The ground-state spin of Mn₆Fe₂ as a singly bridged double cubane

Sites 1, 2, 3, 6, 7, 8 are Mn³⁺ (s = 2); sites 4, 5 are Fe³⁺ (s = 5/2). H = Σ J Sᵢ·Sⱼ over 13 bonds (model values, cm⁻¹):
J = 30 on 4–5
J = 20 on 1–4, 2–4, 3–4, 5–6, 5–7, 5–8
J = 4 on 1–2, 1–3, 2–3, 6–7, 6–8, 7–8
Without diagonalizing, which total spin from 0 to 17 has the least energy E(S)? M is the total Sᶻ.

Bounds are rounded outwards (lower ones down, upper ones up). Differences and the percentage come from the printed bounds.

Lieb–Mattis fails on the loop 1–2–3–1, with its 3 antiferromagnetic bonds. A best collinear state turns 4, 6, 7, 8 down and frustrates 1–2, 1–3, 2–3, 6–7, 6–8, 7–8, for an energy −883.5 + 2×96 = −691.5 and |M| = 0.

S(A) sums the spins on the sites A, and a ⊗ b → c gives the sizes of two spins and of their sum. In a coupled state Sᵢ acts as gᵢS(A) (projection theorem), with g = 1 at first. Joining A to B adds the energy K times the product S(A)·S(B), where K = Σ J gᵢgⱼ over the bonds between them:
  Align S(1,2,3,5) to 17/2: g = 4/17 for s = 2 and 5/17 for s = 5/2, inner bonds 3×4×4 = 48.
  Align S(4,6,7,8) to 17/2: g = 4/17 for s = 2 and 5/17 for s = 5/2, inner bonds 3×4×4 = 48.
  S(1,2,3,5) with S(4,6,7,8), 17/2 ⊗ 17/2 → 0: product (0 − 80.75 − 80.75)/2 = −80.75, K = 6×20×(4/17)×(5/17) + 30×(5/17)×(5/17) = 3150/289, energy −29925/34.
So min E ≤ 2×48 − 29925/34 = −26661/34, with S = 0. A matrix-product state certifies E(0) ≤ −785.29. Any sector with a lower bound above that is out.

Split H − 22.5M into solvable pieces, whose minima add up to a lower bound. M′ is a piece's own M:
  S₄·S(1,2,3) − 4.5M′ is least at 5/2 ⊗ 6 → 7/2: −17.5 − 4.5×(7/2) = −33.25; likewise S₅·S(6,7,8)
  15 S₄·S(1,2,3,5) is least at 5/2 ⊗ 17/2 → 6: 15×(−23.75) = −356.25; likewise S₅·S(4,6,7,8)
  2 S(1,2,3,4)² − 18M′ is least at spin 7/2: 2×15.75 − 18×(7/2) = −31.5; likewise S(5,6,7,8)²
Bonds in several pieces get their full J: 15 + 4 + 1 = 20 on 1–4; 2×15 = 30 on 4–5 (and bonds equivalent by symmetry). The pieces' fields total 18 + 4.5 = 22.5 on every site. Subtract the squares' s(s+1) terms, 107. The sum is −2×33.25 − 2×356.25 − 2×31.5 − 107 = −949, so at M = S, E(S) ≥ −949 + 22.5S. That reaches −785.29 at S ≈ 7.28, and excludes S ≥ 8.

A moment bound minimizes ⟨H⟩ requiring only ⟨O†O⟩ ≥ 0 for spin polynomials O of a given degree (at degree 3, scalars and vectors on connected sites), and that S² acts as S(S+1) in the moments used. Optimality adds two facts about a sector's lowest state: ⟨[H, Sᵢ·Sⱼ×Sₖ]⟩ = 0, and ⟨[O, [H, O]]⟩ ≥ 0 for O = Σ c Sᵢ·Sⱼ. Certified bounds on E(S) (costs are for S = 0), with a dash where one wasn't run:
S | multiplets | degree 1 (5 moments, <0.1 s) ≥ | degree 2 (37, <0.1 s) ≥ | + optimality (37, <0.1 s) ≥ | + degree 3 (111, 0.4 s) ≥ | trial ≤
0 | 1325 | −987.99 | −785.32 | −785.32 | −785.30 | −785.29
1 | 3785 | −984.87 | −782.47 | −782.45 | −782.35 | −782.34
2 | 5720 | −978.55 | −776.69 | – | – | –
3 | 6910 | −968.85 | −767.77 | – | – | –
4 | 7285 | −955.51 | −755.37 | – | – | –
5 | 6925 | −938.10 | −738.96 | – | – | –
6 | 6025 | −915.99 | −717.69 | – | – | –
7 | 4831 | −888.26 | −689.82 | – | – | –
The spins not listed are already excluded.

Degree 1 removes none; degree 2 removes S = 1 to 7. E(0) is enclosed to 0.01 cm⁻¹ (0.0013% of 785.29). So the ground state has S = 0, as the collinear state suggests. The lowest level of another spin lies between −782.35 + 785.29 = 2.94 and −782.34 + 785.3 = 2.96 cm⁻¹ higher.

Uncertified, symmetrized ⟨Sᵢ·Sⱼ⟩ at S = 0 in the last relaxation (trial state in brackets), for one bond of each symmetry class: 4.00 (4.00) on 1–2, −5.66 (−5.66) on 1–4, −6.74 (−6.74) on 4–5.